Pairing of 11 active neutrons in the orbits above ⁴⁰Ca: quasi-spin bounds

Above a frozen core, the model keeps five levels (f7/2, p3/2, p1/2, f5/2, g9/2) at ε = 0, 2.1, 4, 6.5, 8.5 MeV, with room for 4, 2, 1, 3, 5 time-reversed pairs. Of the 11 neutrons, one in f5/2 stays unpaired (seniority 1), and its fixed energy 6.5 is left out. With p_j pairs in level j, and S₊ = Σ S_j₊ creating a pair in any state,
H = 4.2 p₂ + 8 p₃ + 13 p₄ + 17 p₅ − G S₊S₋, G = 0.6 MeV.
Bound the lowest energy E in this sector.

Bounds are rounded outwards (lower ones down, upper ones up), and the terms that go into them to the safe side. Gaps come from the printed numbers, unless stated otherwise.

Blocking leaves Ω = 4, 2, 1, 2, 5 places for 5 pairs. The levels are quasi-spins 2, 1, 1/2, 1, 5/2, with S_j₊S_j₋ = p_j(Ω_j − p_j + 1). The Fermi sea p = (4, 1, 0, 0, 0) gives E ≤ 4.2 − 0.6·(4·1 + 1·2) = 0.6. The total quasi-spin is ≤ 7, so its Casimir gives S₊S₋ ≤ 5·10 = 50 and E ≥ 4.2 − 0.6·50 = −25.8. The state φ that attains 50 fills each level to 5/14, and has energy (5/14)·127.4 − 30 ≤ 15.50.

Schur complement. The state φ draws 5 of 14 places without replacement, so its energy variance is (5·9/13)·[1882.28/14 − (127.4/14)²] ≤ 178.749. Orthogonal to φ the quasi-spin is ≤ 6, so S₊S₋ ≤ 4·9 and H ≥ 4.2 − 0.6·36 = −17.4. The lower root of (15.5 − E)(−17.4 − E) = 178.749 gives E ≥ −22.15.

Pair vibrations (RPA). Close the lowest two levels, with six pairs and energy 8.4. Let b = S_j₋/√Ω_j above and S_j₊/√Ω_j below. Then b†b is at most the number of excitations and [b, b†] ≤ 1, so Bogoliubov's sum of squares for true bosons, if stable, still bounds H from below. Give the bosons the coupling 0.33, and bound the other 0.27 of G by the Casimir. The modes solve
4/z + 2/(z − 4.2) + 1/(8 − z) + 2/(13 − z) + 5/(17 − z) = 1/0.33.
At z = 5.971 the left side is at most 0.6700 + 1.1294 + 0.4929 + 0.2846 + 0.4534 < 1/0.33, so this chemical potential is stable, and the roots below that are ≤ 1.299 and 5.971. Their shifts from the closed levels give the zero-point energy, and the missing pair counts at the chemical potential, so E ≥ 8.4 − 5.971 − (1.299 − 0) − (5.971 − 4.2) − 0.27·50 ≥ −14.15.

Two-level pieces. Write H as a sum of four pieces, each with one step of the spectrum and a share of G, so that E is at least the sum of their minima. With q pairs above level k, a piece is tridiagonal in q, for two quasi-spins that Perron–Frobenius makes maximal.
k | piece | quasi-spins | q | lowest ≥
1 | 4.2 q − 0.186 S₊S₋ | 2, 5 | 1 to 5 | 0.594
2 | 3.8 q − 0.186 S₊S₋ | 3, 4 | 0 to 5 | −3.172
3 | 5 q − 0.192 S₊S₋ | 7/2, 7/2 | 0 to 5 | −3.940
4 | 4 q − 0.036 S₊S₋ | 9/2, 5/2 | 0 to 5 | −0.942
Piece 1 has diagonal (1.596, 3.936, 7.02, 10.848, 15.42) and off-diagonal −0.186·(√72, 12, √168, √120). Shifted by −0.594, its pivots are 1.00, 0.856, 0.607, 0.671, 8.6 > 0.
Piece 2 has diagonal (−1.86, 0.08, 2.764, 6.192, 10.364, 15.28) and off-diagonal −0.186·(√80, √168, √216, √200, √120). Shifted by 3.172, its pivots are 1.31, 1.14, 0.849, 0.560, 1.17, 15 > 0.
Piece 3 has diagonal (−2.88, 0.584, 4.816, 9.816, 15.584, 22.12) and off-diagonal −0.192·(√105, √192, 15, √192, √105). Shifted by 3.940, its pivots are 1.06, 0.872, 0.643, 0.850, 11.2, 26 > 0.
Summing all four, E ≥ −7.46.

Barta. No off-diagonal element of H is positive, so E is at least the least local energy Hψ/ψ of any ψ > 0. With the amplitude Π x_j^p_j on each placement of the 5 pairs, Hψ/ψ = Σ 2ε_j p_j − G[5 + (Σ p_j/x_j)(Σ (Ω_j − p_j) x_j)]. For x = 1, 0.485, 0.31, 0.244, 0.196, the five lowest of the 62 fillings p and the highest are
(0, 0, 1, 0, 4): 76 − 0.6·(5 + 23.634·5.654) ≥ −7.18
(0, 0, 1, 2, 2): 68 − 0.6·(5 + 21.627·5.558) ≥ −7.13
(0, 0, 1, 1, 3): 72 − 0.6·(5 + 22.6303·5.606) ≥ −7.12
(0, 2, 1, 2, 0): 42.4 − 0.6·(5 + 15.547·4.98) ≥ −7.06
(4, 1, 0, 0, 0): 4.2 − 0.6·(5 + 6.062·2.263) ≥ −7.04
(2, 0, 0, 0, 3): 51 − 0.6·(5 + 17.307·4.16) ≥ 4.80
So E ≥ −7.18.

The projected BCS state (S₁₊ + 0.51 S₂₊ + 0.26 S₃₊ + 0.15 S₄₊ + 0.11 S₅₊)⁵|blocked⟩/5! has a squared norm of about 1.49, the t⁵ coefficient of (1 + t)⁴ (1 + 0.2601 t)² (1 + 0.0676 t) (1 + 0.0225 t)² (1 + 0.0121 t)⁵. It has ⟨p⟩ ≈ 3.39, 1.08, 0.196, 0.141, 0.194 and, from unrounded values, Σ 2ε_j⟨p_j⟩ ≤ 11.2443 and ⟨S₊S₋⟩ ≥ 25.2067, so E ≤ 11.2443 − 0.6·25.2067 ≤ −3.879. Barta's least and greatest local energies Hψ/ψ for a converged ψ > 0 (62 components, 20 ms) give −3.967 ≤ E ≤ −3.966, with ⟨p⟩ ≈ 3.40, 1.07, 0.191, 0.141, 0.198. That upper bound is a gain of 4.566 MeV on the sea, of which this projected state misses 1.9%.

The column G = 0.6 gives the gap from each lower bound above to −3.966, as a share of that gain. The other two use their own gains, and retuned, unrounded bounds.
method | G = 0.15 | G = 0.6 | G = 2.4 | time
Casimir | 3980% | 478% | 52% | <1 ms
Schur | 5232% | 398% | 18% | <1 ms
bosons | 53% | 223% | 35% | 0.1 s
two-level pieces | 593% | 77% | 2.3% | 50 ms
Barta | 296% | 70% | 2.9% | 30 ms